Ising model on the close-packed bilayer, with J₁, J₁′, W and h

The infinite close-packed bilayer consists of the integer points (x, y, z) with z = 0 or 1 and x − y ≡ z mod 3, with metric R² = x² + xy + y² + 2z². Each site has a spin σ = ±1, and H = Σ J σᵢσⱼ + Σ W σᵢσⱼσₖ − Σ h σᵢ, counting each pair once, with couplings labelled by symmetry class. W acts on every image of the equilateral triangle (0,0,0), (1,1,0), (−1,2,0) (1 per site).

class | R² | example | pairs per site
1 | 3 | (0,0,0) to (1,1,0), Δz = 0 | 3
1′ | 3 | (0,0,0) to (1,0,1), Δz = ±1 | 3/2

Bound the ground-state energy per site, E₀, for (J₁, J₁′, W, h) = (4, 2, −1, 23), (3, −1, −1, 8) and (4, 1, −2, 1).

With spatial averages M = ⟨σ⟩, C = ⟨σᵢσⱼ⟩ and T = ⟨σᵢσⱼσₖ⟩, the energy per site is E = 3J₁C₁ + (3/2)J₁′C₁′ + WT − hM. An inequality that holds in every state of a small cluster can be averaged over all the cluster's symmetry images. That makes it a linear constraint on these moments in any configuration, periodic or not. Below, a, b, c, … are the values on a cluster's sites, in order, and brackets give the classes of their pairs. Each step adds a constraint that the last optimum violates, and minimizes E again. The steps were picked from a wider search, with the final certificate known.

For (4, 2, −1, 23), E = −23M + 12C₁ + 3C₁′ − T. Term by term, E ≥ −39 at the moments (M, C₁, C₁′, T) = (1, −1, −1, 1).
On the pair a (0,0,0), b (1,1,0) [in class 1], L₁ = ⟨(1−a)(1−b)⟩ = 1 − 2M + C₁ ≥ 0. It was −2 at the last optimum; now linear programming gives E ≥ −16 at (0, −1, −1, 1).
On the equilateral triangle a (0,0,0), b (1,1,0), c (1,0,1) [ab in class 1; ac, bc in 1′], ⟨(a+b+c)²⟩ = 3 + 2C₁ + 4C₁′ ≥ 1, as the sum is odd, so L₂ = 1 + C₁ + 2C₁′ ≥ 0. It was −2; now E ≥ −15 at (1, 1, −1, 1).
On (0,0,0), (1,0,1) [in class 1′], L₃ = ⟨(1−a)(1−b)⟩ = 1 − 2M + C₁′ ≥ 0. It was −2; now E ≥ −41/3 at (1/3, −1/3, −1/3, 1).
On (0,0,0), (1,1,0), (−1,2,0) [all pairs in class 1; abc in T], L₄ = ⟨(1−a)(1−b)(1−c)⟩ = 1 − 3M + 3C₁ − T ≥ 0. It was −2; now E ≥ −35/3 at (1/3, −1/3, −1/3, −1).
On the regular tetrahedron a (2,−1,0), b (0,0,0), c (1,1,0), d (1,0,1) [ab, ac, bc in 1; ad, bd, cd in 1′], ⟨(a+b+c+d−1)²⟩ = 5 − 8M + 6C₁ + 6C₁′ ≥ 1, so L₅ = 2 − 4M + 3C₁ + 3C₁′ ≥ 0. It was −4/3; now E ≥ −11 at (1/2, 0, 0, −1/2).
The certificate is E + 11 = (15/2)L₁ + (3/2)L₃ + L₄ + (1/2)L₅, in which no term is negative. From above, a search of periodic cells suggests σ = −1 only at (0,0,0), (0,2,1), with periods (2,2,0), (−2,4,0) (8-site cell). Per cell 12 of 24 and 6 of 12 pairs are antiparallel, which matches the optimum, so E₀ = −11.
Relative to the ordering energy (a uniformly random configuration’s energy minus this one’s), 11, the gap went 255%, 45%, 36%, 24%, 6.1%, 0, and dropping one constraint reopens it to 36% (L₁), 18% (L₃), 14% (L₄) or 6.1% (L₅). For general couplings the multipliers are (6J₁ − 9J₁′ + 15W + 3h)/8 on L₁, (3J₁′ + 3h − 18J₁ − 9W)/8 on L₃, −W on L₄ and (6J₁ + 3J₁′ + 3W − h)/8 on L₅. Varying h alone, the proof holds for 19 ≤ h ≤ 27. Below 19 the structure is beaten by σ = −1 only where y ≡ 0 mod 3 (6-site cell), with moments (1/3, −1/3, 1/9, −1). Above 27 it is beaten by σ = +1 everywhere, with moments (1, 1, 1, 1).

For (3, −1, −1, 8), E = −8M + 9C₁ − (3/2)C₁′ − T. With L₁ to L₅, E ≥ −41/6 at (−1/3, −1, 1, −1).
On (0,0,0), (1,1,0), (−1,2,0) [all pairs in class 1], (a+b+c)² ≥ 1 gives L₆ = 1 + 3C₁ ≥ 0. It was −2; now E ≥ −37/6 at (1/3, −1/3, 1, −1).
On the sites of L₂, (a+b−c)² ≥ 1 gives L₇ = 1 + C₁ − 2C₁′ ≥ 0. It was −4/3; now E ≥ −31/6 at (1/3, −1/3, 1/3, −1).
On the sites of L₅, ⟨(a+b+c−d−1)²⟩ = 5 − 4M + 6C₁ − 6C₁′ ≥ 1, so L₈ = 2 − 2M + 3C₁ − 3C₁′ ≥ 0. It was −2/3; now E ≥ −29/6 at (1/3, −1/3, 1/9, −1).
The certificate is E + 29/6 = (7/3)L₄ + (1/6)L₆ + (1/2)L₈ + (4/3)(1 + T). Take σ = −1 only where y ≡ 0 mod 3 (6-site cell). Per cell 12 of 18 and 4 of 9 pairs are antiparallel, which matches the optimum, so E₀ = −29/6.
Relative to the ordering energy, 29/6, the gap went 41%, 28%, 6.9%, 0, and dropping one constraint reopens it to 41% (L₄), 5.5% (L₆) or 6.9% (L₈). The simpler choice of σ = −1 only where x + y + z ≡ 0 mod 2 (4-site cell) has moments (0, −1/3, 1/3, 0), so the certificate's nonzero term is 1 + T = 1, and it lies (4/3)·1 = 4/3 above the lower bound.

For (4, 1, −2, 1), E = −M + 12C₁ + (3/2)C₁′ − 2T. With L₁ to L₈, E ≥ −37/6 at (−1/3, −1/3, −1/3, 1).
On the sites of L₅, ⟨(a+b+c+d+1)²⟩ = 5 + 8M + 6C₁ + 6C₁′ ≥ 1, so L₉ = 2 + 4M + 3C₁ + 3C₁′ ≥ 0. It was −4/3; now E ≥ −11/2 at (−1/3, −1/3, 1/9, 1).
The certificate is E + 11/2 = L₄ + (5/2)L₆ + (1/2)L₉ + (1 − T). Take σ = +1 only where y ≡ 0 mod 3 (6-site cell). Per cell 12 of 18 and 4 of 9 pairs are antiparallel, which matches the optimum, so E₀ = −11/2.
Relative to the ordering energy, 11/2, the gap went 12%, 0, and dropping one constraint reopens it to 18% (L₄), 15% (L₆) or 12% (L₉). As M = −1/3 − (1/3)L₄ + (1/3)L₆ + (1/3)(1 − T), any configuration within ε of E₀ has −1/3 − (1/3)ε ≤ M ≤ −1/3 + (1/3)ε.

The searches whose results were kept took 0.4 s.